Lowest level of a quantum-well structure with 200 meV barriers

In this cross-section the outer rectangles reach to infinity. The inner columns are 4, 4 and 6 nm wide, and the inner rows, from the top, 5, 3 and 6 nm high.

  1    2   [3]   4    5
  6    7   [8]  [9]  10
 11  [12] [13] [14]  15
[16] [17] [18] [19] [20]
 21  [22]  23   24   25

Brackets mark the well material, with V = 0 and effective mass m = 0.1. Elsewhere V = 200 meV and m = 0.1. Bound the lowest level E of −∇·c∇ + V in the plane, where c = (38.1/m) meV·nm², and its binding energy below the continuum of the quantum wells. Then bound the probabilities of some well-occupied rectangles.

Bounds, including those on the binding energy and probabilities, are rounded outwards (lower ones down, upper ones up). Gaps, binding energies and the probabilities' ranges come from the printed bounds.

In meV and nm, c = 381.0 throughout. Motion along any one column or row costs at least that line's one-dimensional lowest level ε.

line | well widths | ε ≥
column 1, 6, 11, 16, 21 | 6 nm | 47.6
column 2, 7, 12, 17, 22 | unbounded | 0
column 3, 8, 13, 18, 23 | unbounded | 0
column 4, 9, 14, 19, 24 | 14 nm | 13.3
column 5, 10, 15, 20, 25 | 6 nm | 47.6
row 1, 2, 3, 4, 5 | 4 nm | 77.2
row 6, 7, 8, 9, 10 | 10 nm | 22.8
row 11, 12, 13, 14, 15 | 14 nm | 13.3
row 16, 17, 18, 19, 20 | unbounded | 0
row 21, 22, 23, 24, 25 | 4 nm | 77.2

The outermost lines put the continuum's edge between 47.6462 and 47.6463. With ε as the potential along the other axis, and c throughout, the adiabatic bound is E ≥ 13.6 by columns and 19.2 by rows. Hard walls around a 10×14 nm rectangle give E ≤ 381.0×37π²/2450 ≤ 56.8, too high to show binding.

Hersch's method gives each shared border its own number p, and adds p∫ψ² over that border to the energy on one side and −p∫ψ² on the other, which changes nothing in total. Each rectangle then separates into intervals with these Robin coefficients at their ends (c∂ψ/∂n + pψ = 0), and E is at least the lowest rectangle's level. The table gives each interval's two coefficients and its ground state, with rounded constants and coordinates measured within the rectangle, and adds up the exact levels, each rounded down.

rectangle | x ends: ground state | y ends: ground state | level ≥
1 | (open, −234): exp(0.614x) | (−108, open): exp(−0.283y) | 200 − 143.8 − 30.7 = 25.5
2 | (234, −252): cosh(0.662x + 1.6) | (−55, open): exp(−0.144y) | 200 − 166.9 − 8.0 = 25.1
3 | (252, 105): sin(0.405x + 0.55) | (−119, open): exp(−0.312y) | 62.4 − 37.2 = 25.2
4 | (−105, 145): sinh(0.272(6−x) + 0.90) | (−236, open): exp(−0.619y) | 200 − 28.3 − 146.2 = 25.5
5 | (−145, open): exp(−0.381x) | (−213, open): exp(−0.559y) | 200 − 55.2 − 119.1 = 25.7
6 | (open, −169): exp(0.444x) | (−194, 108): cosh(0.511(5−y) + 0.63) | 200 − 75.0 − 99.5 = 25.5
7 | (169, −189): cosh(0.497x + 1.4) | (−173, 55): cosh(0.459(5−y) + 0.33) | 200 − 94.2 − 80.3 = 25.5
8 | (189, 2): sin(0.272x + 0.50) | (−54, 119): sinh(0.0890(5−y) + 0.29) | 28.2 − 3.1 = 25.1
9 | (−2, 263): sin(0.209(6−x) + 0.29) | (−37, 236): sin(0.152(5−y) + 0.24) | 16.5 + 8.8 = 25.3
10 | (−263, open): exp(−0.690x) | (−39, 213): sin(0.138(5−y) + 0.24) | 200 − 181.6 + 7.2 = 25.6
11 | (open, −180): exp(0.472x) | (−185, 194): sinh(0.484(3−y) + 1.8) | 200 − 85.1 − 89.4 = 25.5
12 | (180, −59): sin(0.0661x + 0.14) | (−31, 173): sin(0.251(3−y) + 0.50) | 1.6 + 23.9 = 25.5
13 | (59, 0): cos(0.179(4−x)) | (−7, 54): cos(0.185y + 0.099) | 12.1 + 13.0 = 25.1
14 | (0, 201): cos(0.201x) | (−4, 37): cos(0.160y + 0.066) | 15.4 + 9.7 = 25.1
15 | (−201, open): exp(−0.528x) | (−147, 39): cosh(0.425(3−y) + 0.25) | 200 − 106.1 − 68.7 = 25.2
16 | (open, −78): exp(0.205x) | (198, 185): sin(0.330y + 0.57) | −16.0 + 41.4 = 25.4
17 | (78, −22): cos(0.144x − 0.96) | (107, 31): cos(0.214y − 0.92) | 7.9 + 17.4 = 25.3
18 | (22, 9): cos(0.140x − 0.39) | (221, 7): sin(0.216y + 0.36) | 7.4 + 17.8 = 25.2
19 | (−9, 78): sin(0.136(6−x) + 0.58) | (264, 4): sin(0.219y + 0.31) | 7.0 + 18.2 = 25.2
20 | (−78, open): exp(−0.205x) | (252, 147): sin(0.329y + 0.46) | −16.0 + 41.2 = 25.2
21 | (open, −165): exp(0.433x) | (open, −198): exp(0.520y) | 200 − 71.5 − 102.9 = 25.6
22 | (165, 116): cos(0.381x − 0.85) | (open, −107): exp(0.281y) | 55.2 − 30.1 = 25.1
23 | (−116, −6): cosh(0.348(4−x) − 0.045) | (open, −221): exp(0.580y) | 200 − 46.3 − 128.2 = 25.5
24 | (6, 54): cos(0.146x − 0.11) | (open, −264): exp(0.693y) | 200 + 8.1 − 183.0 = 25.1
25 | (−54, open): exp(−0.142x) | (open, −252): exp(0.661y) | 200 − 7.7 − 166.7 = 25.6

Hence E ≥ 25.1, set by rectangles 2, 8, 13, 14, 22 and 24. Subdividing tightens this. Each row below uses the optimal p on its grid for the lower bound, and Rayleigh–Ritz with piecewise biquadratic functions for the upper one. Those end in exponential tails.

parts per inner side | per open side | numbers p | lower | upper | gap/binding | time
1 | 1 | 40 | 25.29 | 27.28 | 9.2% | 9 ms
2 | 2 | 180 | 25.75 | 26.10 | 1.6% | 30 ms
4 | 4 | 760 | 25.925 | 26.002 | 0.36% | 80 ms
8 | 8 | 3120 | 25.977 | 25.998 | 0.097% | 0.4 s
16 | 17 | 13284 | 25.9915 | 25.9965 | 0.023% | 2.7 s

It binds by 21.6497 to 21.6548 meV (the table divides by the first), where the adiabatic bound allows 28.5 and the certificate 22.6.

Add a potential ±v where the ground state has probability P. As a trial state it gives E(±v) ≤ E ± vP, so with E ≤ 25.9965, Hersch's lower bounds on E(+v) and E(−v) confine P.

place | v | E(+v) ≥ | E(−v) ≥ | proved range of P | best trial state
19 | 2 | 26.3453 | 25.5916 | 17.4% to 20.3% | 18.9%
18 | 2 | 26.3260 | 25.6178 | 16.4% to 19.0% | 17.7%
14 | 2 | 26.2317 | 25.7153 | 11.7% to 14.1% | 12.9%
13 | 5 | 26.5236 | 25.4027 | 10.5% to 11.9% | 11.2%
the barrier | 5 | 26.1221 | 25.8280 | 2.5% to 3.4% | 2.9%